Two-electron density-matrix bounds for BrCS, (9e, 7o)

The model geometry is Cs, with these bond lengths in Å: C–S 1.57; C–Br 1.85. Angle: Br–C–S 136°. H is the Coulomb Hamiltonian of 9 electrons in the 7 natural orbitals of a ²A′ CASSCF/cc-pVDZ solution, with 24 inner orbitals (18 a′, 6 a″) kept full. This finite model is defined by its integrals in double precision, and its lower bounds say nothing about the continuum.

Orbitals (Cs labels; main atomic weights):
1 (a′): mainly s; S 3s 84%, C 2p 8%
2 (a′): σ(C–S); S 3p 63%, C 2p 28%
3 (a′): mixed; S 3p 60%, C 2s 22%
4 (a″): π(C–S); S 3p 63%, C 2p 36%
5 (a′): in-plane π*(C–S); C 2p 50%, S 3p 25%
6 (a″): π*(C–S); C 2p 59%, S 3p 36%
7 (a′): σ*(C–S); S 3p 41%, C 2p 23%, C 2s 19%

The determinant Φ with occupations |2222100⟩ and unpaired spins up lies at −3007.7002 hartree. E is H's lowest doublet eigenvalue, in millihartree (mEh) from there, and −E will be called the correlation energy. How closely does each positivity condition bound E, and what does it forbid?

Energy bounds are rounded outwards (lower ones down, upper ones up). The gaps and percentages that follow come from the printed numbers, and are rounded down where marked ≥.

⟨H⟩ is linear in the one- and two-electron density matrices (the moments), so its minimum under conditions that every state obeys is a lower bound, here certified in interval arithmetic. The minimizing moments are called the optimum. With annihilators a, occupations n = a†a and their total N, ⟨B†B⟩ ≥ 0 for any linear combination B of monomials aa (D), a†a† (Q) or a†a (G). For aaa (T1) or a†aa (T2), the three-electron terms cancel in ⟨B†B + BB†⟩ ≥ 0. With S_z = S = 1/2, the sum rules are ⟨X(N↑ − 5)⟩ = ⟨X(N↓ − 4)⟩ = ⟨XS₊⟩ = 0 for X = 1 or a†a. They fix 10 ↑↑, 20 ↑↓ and 6 ↓↓ electron pairs, and 1, 6 and 3 hole pairs. The 923 distinct moments fill blocks of these sizes.
operators | A′ | A″
D, Q, ΔS_z = 0 | 29 | 20
D, Q, ΔS_z = ±1 | 11 | 10
G, ΔS_z = 0 | 58 | 40
G, ΔS_z = ±1 | 29 | 20
T1, ΔS_z = ±1/2 | 75 | 72
T1, ΔS_z = ±3/2 | 15 | 20
T2, ΔS_z = ±1/2 | 260 | 230
T2, ΔS_z = ±3/2 | 75 | 72

H couples Φ by V = 122 mEh to a function with occupations |2220120⟩ that lies Δ = 604 above it, so those two alone reach about Δ/2 − √(V² + Δ²/4) = −24. Full CI (250 ²A′ functions) gives a state Ψ with the leading weights |2222100⟩ 0.931, |2220120⟩ 0.022, |2211210⟩ 0.012, |2121111⟩ 0.0073, |2221110⟩ 0.0048, |2121210⟩ 0.0036 and occupations 1.997, 1.976, 1.974, 1.920, 1.019, 0.086, 0.027. Ψ proves E ≤ −73.624 and is numerically exact, so a lower bound's gap to that is its own slack. Among cheaper upper bounds, CISD (72 functions) gives −69.1, CISDT (175 functions) gives −71.2 and CISDTQ (239 functions) gives −73.542, with excitations counted by orbital occupations.

In the ladder, Pauli caps each spin orbital at one electron. An eigenvalue is the least value of a condition's mean square over B with coefficients of norm 1, and the last column has those below −10⁻⁵ of the next two conditions, at each optimum.
conditions | E ≥ | gap | gap over −E | seconds | eigenvalues
D | −5674 | 5600.376 | 7607% | 0.4 | Q −3.4, G −16
D+Pauli | −3450 | 3376.376 | 4586% | 0.3 | Q −1.0, G −6.2
DQ | −327 | 253.376 | 344% | 0.4 | G −0.80, T1 −0.25
DG | −91.43 | 17.806 | 24% | 0.5 | Q −0.048, T1 −0.034
DQG | −79.05 | 5.426 | 7.4% | 0.6 | T1 −0.0047, T2 −0.0065
DQG+T1 | −76.98 | 3.356 | 4.6% | 1.0 | T2 −0.0027
DQG+T2 | −73.870 | 0.246 | 0.33% | 7.8 | –
DQG+T1+T2 | −73.870 | 0.246 | 0.33% | 8.9 | –

D alone lets orbital 1 [mainly s] hold 4.00 electrons, and Pauli closes 40% of the D gap.

The D+Pauli optimum violates Q, for example on orbitals 1 [mainly s] and 6 [π*(C–S)]. For B = a†₁↑a†₆↑, B†B = (1−n₁↑)(1−n₆↑) = 1 − n₁↑ − n₆↑ + n₁↑n₆↑ has the mean 0.001 in Ψ, but −0.785 in that optimum. In all, Q closes 92% of the D+Pauli gap. Imposing this inequality alone gives E ≥ −3411, or 1.2% of the gain from Q. All of Q on these 2 orbitals gives E ≥ −3340, or 3.5% of that gain.

The DQ optimum violates G, for example on orbitals 2 [σ(C–S)], 4 [π(C–S)], 6 [π*(C–S)] and 7 [σ*(C–S)]. Take B₁ = a†₆↓a₄↓, B₂ = a†₄↑a₆↑ and B₃ = a†₂↑a₇↑.
rounded mean of | Ψ | DQ
B₁†B₁ = n₄↓(1−n₆↓) = n₄↓ − n₄↓n₆↓ | 0.957 | 0.877
B₂†B₂ = (1−n₄↑)n₆↑ = n₆↑ − n₄↑n₆↑ | 0.040 | 0.112
B₃†B₃ = (1−n₂↑)n₇↑ = n₇↑ − n₂↑n₇↑ | 0.009 | 0.082
B₁†B₂ = a†₄↓a₆↓a†₄↑a₆↑ = a†₄↑a†₄↓a₆↓a₆↑ | −0.144 | −0.318
B₁†B₃ = a†₄↓a₆↓a†₂↑a₇↑ = −a†₂↑a†₄↓a₇↑a₆↓ | −0.049 | −0.263
B₂†B₃ = a†₆↑a₄↑a†₂↑a₇↑ = −a†₂↑a†₆↑a₇↑a₄↑ | 0.015 | 0.001
For B = B₁ + 2B₂ + 2B₃, the last column gives ⟨B†B⟩ = 0.877 + 4×0.112 + 4×0.082 − 4×0.318 − 4×0.263 + 8×0.001 = −0.663, against 0.501 in Ψ. In all, G closes 98% of the DQ gap. Imposing this 3×3 block alone gives E ≥ −320, or 2.8% of the gain from G. All of G on these 4 orbitals gives E ≥ −260.2, or 27% of that gain.

The DG optimum violates Q, for example on orbitals 4 [π(C–S)] and 6 [π*(C–S)]. Take B₁ = a†₆↑a†₆↓ and B₂ = a†₄↑a†₄↓.
rounded mean of | Ψ | DG
B₁†B₁ = (1−n₆↑)(1−n₆↓) = 1 − n₆↑ − n₆↓ + n₆↑n₆↓ | 0.941 | 0.904
B₂†B₂ = (1−n₄↑)(1−n₄↓) = 1 − n₄↑ − n₄↓ + n₄↑n₄↓ | 0.024 | 0.022
B₁†B₂ = a₆↓a₆↑a†₄↑a†₄↓ = a†₄↑a†₄↓a₆↓a₆↑ | −0.144 | −0.169
In the last column the cross term's size exceeds the Cauchy–Schwarz limit √(0.904×0.022) = 0.141. For B = B₁ + 4B₂, ⟨B†B⟩ = 0.904 + 16×0.022 − 8×0.169 = −0.096, against 0.173 in Ψ. In all, Q closes 70% of the DG gap. Imposing this 2×2 block alone gives E ≥ −91.22, or 1.7% of the gain from Q. All of Q on these 2 orbitals gives E ≥ −90.95, or 3.9% of that gain.

The DQG optimum violates T1, for example on orbitals 3 [mixed], 4 [π(C–S)], 5 [in-plane π*(C–S)] and 6 [π*(C–S)]. Take B₁ = a₄↓a₃↓a₃↑, B₂ = a₅↑a₄↓a₃↓ and B₃ = a₆↓a₆↑a₄↓ (braces are anticommutators).
rounded mean of | Ψ | DQG
{B₁†, B₁} = n₃↑n₃↓n₄↓ + (1−n₃↑)(1−n₃↓)(1−n₄↓) = 1 − n₃↑ − n₃↓ − n₄↓ + n₃↑n₃↓ + n₃↑n₄↓ + n₃↓n₄↓ | 0.9445 | 0.9412
{B₂†, B₂} = n₃↓n₄↓n₅↑ + (1−n₃↓)(1−n₄↓)(1−n₅↑) | 0.9443 | 0.9405
{B₃†, B₃} = n₄↓n₆↑n₆↓ + (1−n₄↓)(1−n₆↑)(1−n₆↓) | 0.0041 | 0.0025
{B₁†, B₂} = [n₃↓n₄↓ − (1−n₃↓)(1−n₄↓)]a†₃↑a₅↑ = −(1 − n₃↓ − n₄↓)a†₃↑a₅↑ | −0.0006 | −0.0017
{B₁†, B₃} = [n₄↓ + (1−n₄↓)]a†₃↑a†₃↓a₆↓a₆↑ = a†₃↑a†₃↓a₆↓a₆↑ | −0.0361 | −0.0433
{B₂†, B₃} = −[n₄↓ + (1−n₄↓)]a†₃↓a†₅↑a₆↓a₆↑ = −a†₃↓a†₅↑a₆↓a₆↑ | 0.0334 | 0.0413
For B = B₁ − B₂ + 17B₃, the last column gives ⟨B†B + BB†⟩ = 0.9412 + 0.9405 + 289×0.0025 + 2×0.0017 − 34×0.0433 − 34×0.0413 = −0.2688, against 0.7119 in Ψ. In all, T1 closes 38% of the DQG gap. Imposing this 3×3 block alone gains next to nothing. All of T1 on these 4 orbitals gives E ≥ −79.02, or 1.4% of the gain from T1.

The DQG optimum violates T2, for example on orbitals 3 [mixed], 4 [π(C–S)], 5 [in-plane π*(C–S)] and 6 [π*(C–S)]. Take B₁ = a†₆↑a₄↓a₃↓, B₂ = a†₃↑a₆↓a₄↓ and B₃ = a†₅↑a₆↓a₄↓.
rounded mean of | Ψ | DQG
{B₁†, B₁} = n₃↓n₄↓(1−n₆↑) + (1−n₃↓)(1−n₄↓)n₆↑ = n₆↑ + n₃↓n₄↓ − n₃↓n₆↑ − n₄↓n₆↑ | 0.9381 | 0.9308
{B₂†, B₂} = (1−n₃↑)n₄↓n₆↓ + n₃↑(1−n₄↓)(1−n₆↓) | 0.0057 | 0.0057
{B₃†, B₃} = n₄↓(1−n₅↑)n₆↓ + (1−n₄↓)n₅↑(1−n₆↓) | 0.0034 | 0.0015
{B₁†, B₂} = [n₄↓ + (1−n₄↓)]a†₃↑a†₃↓a₆↓a₆↑ = a†₃↑a†₃↓a₆↓a₆↑ | −0.0361 | −0.0433
{B₁†, B₃} = −[n₄↓ + (1−n₄↓)]a†₃↓a†₅↑a₆↓a₆↑ = −a†₃↓a†₅↑a₆↓a₆↑ | 0.0334 | 0.0413
{B₂†, B₃} = −[n₄↓n₆↓ − (1−n₄↓)(1−n₆↓)]a†₅↑a₃↑ = (1 − n₄↓ − n₆↓)a†₅↑a₃↑ | 0.0006 | 0.0005
For B = B₁ + 5B₂ − 11B₃, the last column gives ⟨B†B + BB†⟩ = 0.9308 + 25×0.0057 + 121×0.0015 − 10×0.0433 − 22×0.0413 − 110×0.0005 = −0.1418, against 0.3302 in Ψ. In all, T2 closes 95% of the DQG gap. Imposing this 3×3 block alone gains next to nothing. All of T2 on these 4 orbitals gives E ≥ −79.00, or 1.0% of the gain from T2.

The DQG+T1 optimum violates T2, for example on orbitals 1 [mainly s], 4 [π(C–S)] and 6 [π*(C–S)]. Take B₁ = a†₁↑a₆↓a₁↓ and B₂ = a†₁↑a₄↓a₁↓.
rounded mean of | Ψ | DQG+T1
{B₁†, B₁} = (1−n₁↑)n₁↓n₆↓ + n₁↑(1−n₁↓)(1−n₆↓) = n₁↑ − n₁↑n₁↓ − n₁↑n₆↓ + n₁↓n₆↓ | 0.00053 | 0.00017
{B₂†, B₂} = (1−n₁↑)n₁↓n₄↓ + n₁↑(1−n₁↓)(1−n₄↓) | 0.00036 | 0.00002
{B₁†, B₂} = [(1−n₁↑)n₁↓ − n₁↑(1−n₁↓)]a†₆↓a₄↓ = −(n₁↑ − n₁↓)a†₆↓a₄↓ | 0.00002 | 0.00017
In the last column the cross term's size exceeds the Cauchy–Schwarz limit √(0.00017×0.00002) = 0.00006. For B = B₁ − B₂, ⟨B†B + BB†⟩ = 0.00017 + 0.00002 − 2×0.00017 = −0.00015, against 0.00085 in Ψ. In all, T2 closes 93% of the DQG+T1 gap. Imposing this 2×2 block alone gains next to nothing. All of T2 on these 3 orbitals gains next to nothing.

The optima's moments, here and above, are uncertified. In this selection, n with no arrow counts both spins, and S is an orbital's spin.
rounded mean of | Ψ | DQG+T1+T2 | DQG+T1 | DQG | DQ
n₁ | 1.997 | 1.997 | 1.996 | 1.995 | 1.990
n₂ | 1.976 | 1.975 | 1.973 | 1.972 | 1.783
n₃ | 1.974 | 1.974 | 1.971 | 1.970 | 1.853
n₄ | 1.920 | 1.920 | 1.915 | 1.913 | 1.764
n₅ | 1.019 | 1.019 | 1.020 | 1.021 | 1.071
n₆ | 0.086 | 0.087 | 0.095 | 0.099 | 0.299
n₇ | 0.027 | 0.028 | 0.030 | 0.031 | 0.240
a†₆↑a†₆↓a₄↓a₄↑ | −0.144 | −0.144 | −0.147 | −0.148 | −0.318
a†₇↑a†₇↓a₂↓a₂↑ | −0.053 | −0.054 | −0.060 | −0.064 | −0.227
a†₆↑a†₆↓a₃↓a₃↑ | −0.036 | −0.036 | −0.038 | −0.043 | −0.050
S₄·S₆ | −0.016 | −0.016 | −0.017 | −0.016 | −0.005
S₂·S₇ | −0.007 | −0.007 | −0.007 | −0.007 | −0.002

So −73.870 ≤ E ≤ −73.624. CISD provably holds at least 69.1/79.05 ≥ 87.4% of the correlation energy by DQG, and 69.1/73.870 ≥ 93.5% by DQG+T1+T2.